Certifying the spin gap of a seven-site cluster with 16 bonds in the extended Hubbard model

The seven sites have one orbital each, and the 16 bonds are 1–2–…–7, 1–3, 1–5, 1–6, 1–7, 2–5, 2–7, 3–5, 3–6, 4–6 and 4–7. The Hamiltonian is H = −t Σ hᵢⱼ + U Σ nᵢ↑nᵢ↓ + V Σ (nᵢ − 1)(nⱼ − 1), where hᵢⱼ = Σσ (c†ᵢσ cⱼσ + h.c.) hops along a bond. Here t = 1, U = 6 and V = 1.5 on the bonds, so energies are in units of t.

For five electrons in this finite lattice model, E(S) is the lowest energy with total spin S. Which spin lies lowest, and by how much?

Bounds are rounded outwards (lower ones down, upper ones up). Gaps and percentages come from the rounded numbers.

The one-electron levels are −4.623, −0.618, −0.361, 0.479, 1, 1.618 and 2.505, so five free electrons leave an open shell, with one in the orbital at −0.361. Site by site, the frontier orbital is (0.11, 0.03, −0.44, 0.03, −0.44, 0.11, 0.77) at −0.361.

S | multiplets | free electrons | E(S) ≤ (numerical eigenvector)
1/2 | 490 | −10.84 | −7.197
3/2 | 224 | −9.75 | −6.636
5/2 | 21 | −4.12 | −2.982

The trial states suggest Δ = E(3/2) − E(1/2) ≈ 0.561, but a positive lower bound on Δ needs a lower bound on E(3/2) above −7.197. We minimize ⟨H⟩ over moments for which ⟨A†B⟩ is a positive semidefinite matrix, and verify the dual solution in interval arithmetic. The sector enters as ⟨A†Z⟩ = 0 for Z = Σnᵢ − 5 and the total Sᶻ − S and S⁺, which annihilate a multiplet's top state. Operators that lead to an impossible sector are set to annihilate the state. Moments are averaged over the four permutations of the sites that preserve H. Rung 0 draws A and B from 1, cᵢσ, nᵢ, nᵢ↑nᵢ↓, cᵢ↑cᵢ↓ and the spins Sᵢ, and each later rung adds a family, all together with adjoints, spin-rotated images and i ↔ j.

rung | added | moments | seconds | E(1/2) ≥ | E(3/2) ≥ | Δ ≥ | Δ ≤
0 | – | 133 and 133 | 0.1 | −11.243 | −10.161 | −2.964 | 4.607
1 | nᵢ↓cᵢ↑ on the 7 sites | 187 and 187 | 0.1 | −10.008 | −8.983 | −1.786 | 3.372
2 | c†c and cc on all 21 pairs (the D, Q and G conditions) | 735 and 735 | 2.4 | −7.471 | −6.688 | 0.509 | 0.835
3 | Sᶻᵢcⱼ↑ + S⁻ᵢcⱼ↓ on the 16 bonds | 1071 and 1071 | 4.7 | −7.457 | −6.688 | 0.509 | 0.821
4 | nᵢcⱼ↑ on the 16 bonds | 1639 and 1639 | 11 | −7.357 | −6.666 | 0.531 | 0.721
5 | c†ⱼ↓cᵢ↑cᵢ↓ on the 16 bonds | 2425 and 2425 | 20 | −7.327 | −6.654 | 0.543 | 0.691
6 | Sᶻᵢcₖ↑ + S⁻ᵢcₖ↓ on the 5 pairs i, k two bonds apart | 2718 and 2718 | 24 | −7.307 | −6.651 | 0.546 | 0.671

Rung 2 is the first to prove Δ > 0, and the last bracket is 22% as wide as the expected gap. For the other spins, a certified diagonalization gives E(5/2) ≥ −2.983. So the ground state is a doublet, and these bounds put every other spin at least 0.546 higher. Here the sectors are small enough for verified Cholesky factorizations of H − E. With the numerical eigenvectors they give −7.1980 ≤ E(1/2) ≤ −7.1979 and −6.6365 ≤ E(3/2) ≤ −6.6364, so 0.5614 ≤ Δ ≤ 0.5616. The differences of each rung's two lower bounds, 1.025, 0.783, 0.769, 0.691, 0.673 and 0.656 from rung 1 on, are only estimates. At rung 4, a rotation-invariant mixture with only ⟨S²⟩ ≥ 15/4 has 737 moments and gives E(3/2) ≥ −6.851, a loss of 0.185. Keeping Sᶻ = 3/2 but dropping the condition on S⁺ gives −6.666, with no loss at these digits.

Some uncertified moments at rung 6, beside the symmetry-averaged trial states', are:

moment | S = 1/2, optimum | S = 1/2, trial | S = 3/2, optimum | S = 3/2, trial
⟨Sᶻ₁⟩ | 0.028 | 0.003 | 0.200 | 0.206
⟨Sᶻ₂⟩ | 0.024 | −0.006 | 0.296 | 0.305
⟨Sᶻ₃⟩ | 0.088 | 0.108 | 0.099 | 0.085
⟨Sᶻ₇⟩ | 0.220 | 0.289 | 0.310 | 0.310
⟨h₁₂⟩ | 1.105 | 1.215 | 0.494 | 0.469
⟨h₁₃⟩ | 0.466 | 0.532 | 0.483 | 0.484
⟨h₁₆⟩ | 0.162 | 0.035 | 0.885 | 0.917
⟨h₁₇⟩ | 0.669 | 0.626 | 0.408 | 0.398
⟨h₂₃⟩ | 0.517 | 0.480 | 0.522 | 0.526
⟨h₂₇⟩ | 0.391 | 0.432 | 0.575 | 0.583
⟨h₃₅⟩ | 1.056 | 1.090 | 1.062 | 1.123
electrons per orbital at −0.618 | 1.537 | 1.683 | 1.006 | 1.008
electrons per orbital at −0.361 | 1.020 | 0.987 | 0.994 | 0.998
electrons per orbital at 0.479 | 0.272 | 0.223 | 0.931 | 0.977
electrons per orbital at 1.000 | 0.091 | 0.032 | 0.089 | 0.040
electrons per orbital at 1.618 | 0.135 | 0.131 | 0.062 | 0.059

For other values of V the first rungs give these lower bounds on Δ.

V | E(1/2) ≤ | E(3/2) ≤ | difference | rung 1 | rung 2 | rung 3 | rung 4 | rung 5
0 | −8.011 | −7.564 | 0.447 | 0.135 | 0.446 | 0.446 | 0.446 | 0.446
0.75 | −7.560 | −7.065 | 0.495 | −0.779 | 0.484 | 0.484 | 0.488 | 0.491
3 | −8.442 | −6.568 | 1.874 | −2.757 | 1.765 | 1.765 | 1.793 | 1.796
6 | −20.702 | −10.034 | 10.668 | 1.854 | 10.602 | 10.602 | 10.603 | 10.607